The curvature of the energy in N for the Bose–Hubbard model on a star with six arms

The bonds ⟨ij⟩ are 1–2, 1–3, 1–4, 1–5, 1–6, 1–7. N bosons have H = −Σ t(bᵢ†bⱼ + bⱼ†bᵢ) + Σ U nᵢ(nᵢ − 1)/2. With E(N) the lowest eigenvalue, is G = E(N + 1) + E(N − 1) − 2E(N) positive?
  (a) N = 2; t = 1; U = 3
  (b) N = 2; t = 1; U = 2 on site 1 and 1 elsewhere

Bounds are rounded outwards (lower ones down, upper ones up). Percentages come from the rounded numbers as printed.

(a) Take N = 1. Use the symmetric wavefunction ψ of the N positions, labelled by the sites' occupations. A hop from a site with n bosons then carries a factor n. No off-diagonal element is positive, so by Perron–Frobenius some ground state is nonnegative and has every symmetry. Up to the site permutations (2 3 4 5 6 7) and (2 3), the amplitudes (with their weights) are ψ₁ on 1000000 (1), ψ₂ on 0100000 (6). The weight w counts the configurations that share an amplitude, times N!/Π nᵢ!. H is symmetric for the squared norm Σ wψ², and ⟨H⟩ = Σ wψ(Hψ)/Σ wψ². On the amplitudes, H acts as
  (Hψ)₁ = −6ψ₂
  (Hψ)₂ = −ψ₁
For any positive ψ, the lowest level is a weighted average of the entry-by-entry ratios Hψ/ψ, as the overlap of ψ with that nonnegative ground state shows. So the least ratio is a lower bound (Barta), while ⟨H⟩ is an upper bound. ψ = (22, 9) gives Hψ = (−54, −22), with ratios of about −2.45, −2.44. The least gives E(1) ≥ −27/11 ≥ −2.4546, and ⟨H⟩ = (−1188 − 1188)/(484 + 486) = −1188/485 ≤ −2.4494.

Take N = 2. The amplitudes (with their weights) are ψ₁ on 2000000 (1), ψ₂ on 1100000 (12), ψ₃ on 0200000 (6), ψ₄ on 0110000 (30). Now
  (Hψ)₁ = 3ψ₁ − 12ψ₂
  (Hψ)₂ = −ψ₁ − ψ₃ − 5ψ₄
  (Hψ)₃ = −2ψ₂ + 3ψ₃
  (Hψ)₄ = −2ψ₂
ψ = (28, 17, 5, 8) gives Hψ = (−120, −73, −19, −34), with ratios of about −4.29, −4.29, −3.8, −4.25. The least gives E(2) ≥ −73/17 ≥ −4.2942, and ⟨H⟩ = (−3360 − 14892 − 570 − 8160)/(784 + 3468 + 150 + 1920) ≤ −4.2679.

Take N = 3. The amplitudes (with their weights) are ψ₁ on 3000000 (1), ψ₂ on 2100000 (18), ψ₃ on 1200000 (18), ψ₄ on 1110000 (90), ψ₅ on 0300000 (6), ψ₆ on 0210000 (90), ψ₇ on 0111000 (120). Now
  (Hψ)₁ = 9ψ₁ − 18ψ₂
  (Hψ)₂ = −ψ₁ + 3ψ₂ − 2ψ₃ − 10ψ₄
  (Hψ)₃ = −2ψ₂ + 3ψ₃ − ψ₅ − 5ψ₆
  (Hψ)₄ = −2ψ₂ − 2ψ₆ − 4ψ₇
  (Hψ)₅ = −3ψ₃ + 9ψ₅
  (Hψ)₆ = −ψ₃ − 2ψ₄ + 3ψ₆
  (Hψ)₇ = −3ψ₄
ψ = (31, 25, 9, 17, 2, 5, 9) gives Hψ = (−171, −144, −50, −96, −9, −28, −51), with ratios of about −5.52, −5.76, −5.56, −5.65, −4.5, −5.6, −5.67. The least gives E(3) ≥ −5.76, and ⟨H⟩ = (−5301 − 64800 − 8100 − 146880 − 108 − 12600 − 55080)/(961 + 11250 + 1458 + 26010 + 24 + 2250 + 9720) ≤ −5.6677.

Hence G ≥ −5.76 − 2.4546 − 2·(−4.2679) = 0.3212 and G ≤ −5.6677 − 2.4494 − 2·(−4.2942) = 0.4713, a range of 36% of the uncertified numerical value 0.420. So G > 0, and at any chemical potential μ strictly between −1.8133 and −1.4921, E − μN is lower at N = 2 than at 1 or 3.

(b) Take N = 1. Up to the site permutations (2 3 4 5 6 7) and (2 3), the amplitudes (with their weights) are ψ₁ on 1000000 (1), ψ₂ on 0100000 (6). Now
  (Hψ)₁ = −6ψ₂
  (Hψ)₂ = −ψ₁
ψ = (22, 9) gives Hψ = (−54, −22), with ratios of about −2.45, −2.44. The least gives E(1) ≥ −27/11 ≥ −2.4546, and ⟨H⟩ = (−1188 − 1188)/(484 + 486) = −1188/485 ≤ −2.4494.

Take N = 2. The amplitudes (with their weights) are ψ₁ on 2000000 (1), ψ₂ on 1100000 (12), ψ₃ on 0200000 (6), ψ₄ on 0110000 (30). Now
  (Hψ)₁ = 2ψ₁ − 12ψ₂
  (Hψ)₂ = −ψ₁ − ψ₃ − 5ψ₄
  (Hψ)₃ = −2ψ₂ + ψ₃
  (Hψ)₄ = −2ψ₂
ψ = (34, 18, 7, 8) gives Hψ = (−148, −81, −29, −36), with ratios of about −4.35, −4.5, −4.14, −4.5. The least gives E(2) ≥ −9/2 = −4.5, and ⟨H⟩ = (−5032 − 17496 − 1218 − 8640)/(1156 + 3888 + 294 + 1920) ≤ −4.4621.

Take N = 3. The amplitudes (with their weights) are ψ₁ on 3000000 (1), ψ₂ on 2100000 (18), ψ₃ on 1200000 (18), ψ₄ on 1110000 (90), ψ₅ on 0300000 (6), ψ₆ on 0210000 (90), ψ₇ on 0111000 (120). Now
  (Hψ)₁ = 6ψ₁ − 18ψ₂
  (Hψ)₂ = −ψ₁ + 2ψ₂ − 2ψ₃ − 10ψ₄
  (Hψ)₃ = −2ψ₂ + ψ₃ − ψ₅ − 5ψ₆
  (Hψ)₄ = −2ψ₂ − 2ψ₆ − 4ψ₇
  (Hψ)₅ = −3ψ₃ + 3ψ₅
  (Hψ)₆ = −ψ₃ − 2ψ₄ + ψ₆
  (Hψ)₇ = −3ψ₄
ψ = (25, 17, 8, 10, 3, 4, 5) gives Hψ = (−156, −107, −49, −62, −15, −24, −30), with ratios of about −6.24, −6.29, −6.125, −6.2, −5, −6, −6. The least gives E(3) ≥ −107/17 ≥ −6.2942, and ⟨H⟩ = (−3900 − 32742 − 7056 − 55800 − 270 − 8640 − 18000)/(625 + 5202 + 1152 + 9000 + 54 + 1440 + 3000) ≤ −6.1743.

Hence G ≥ −6.2942 − 2.4546 − 2·(−4.4621) = 0.1754 and G ≤ −6.1743 − 2.4494 − 2·(−4.5) = 0.3763, a range of 67% of the numerical value 0.301. So G > 0, and at any chemical potential μ strictly between −2.0075 and −1.8321, E − μN is lower at N = 2 than at 1 or 3.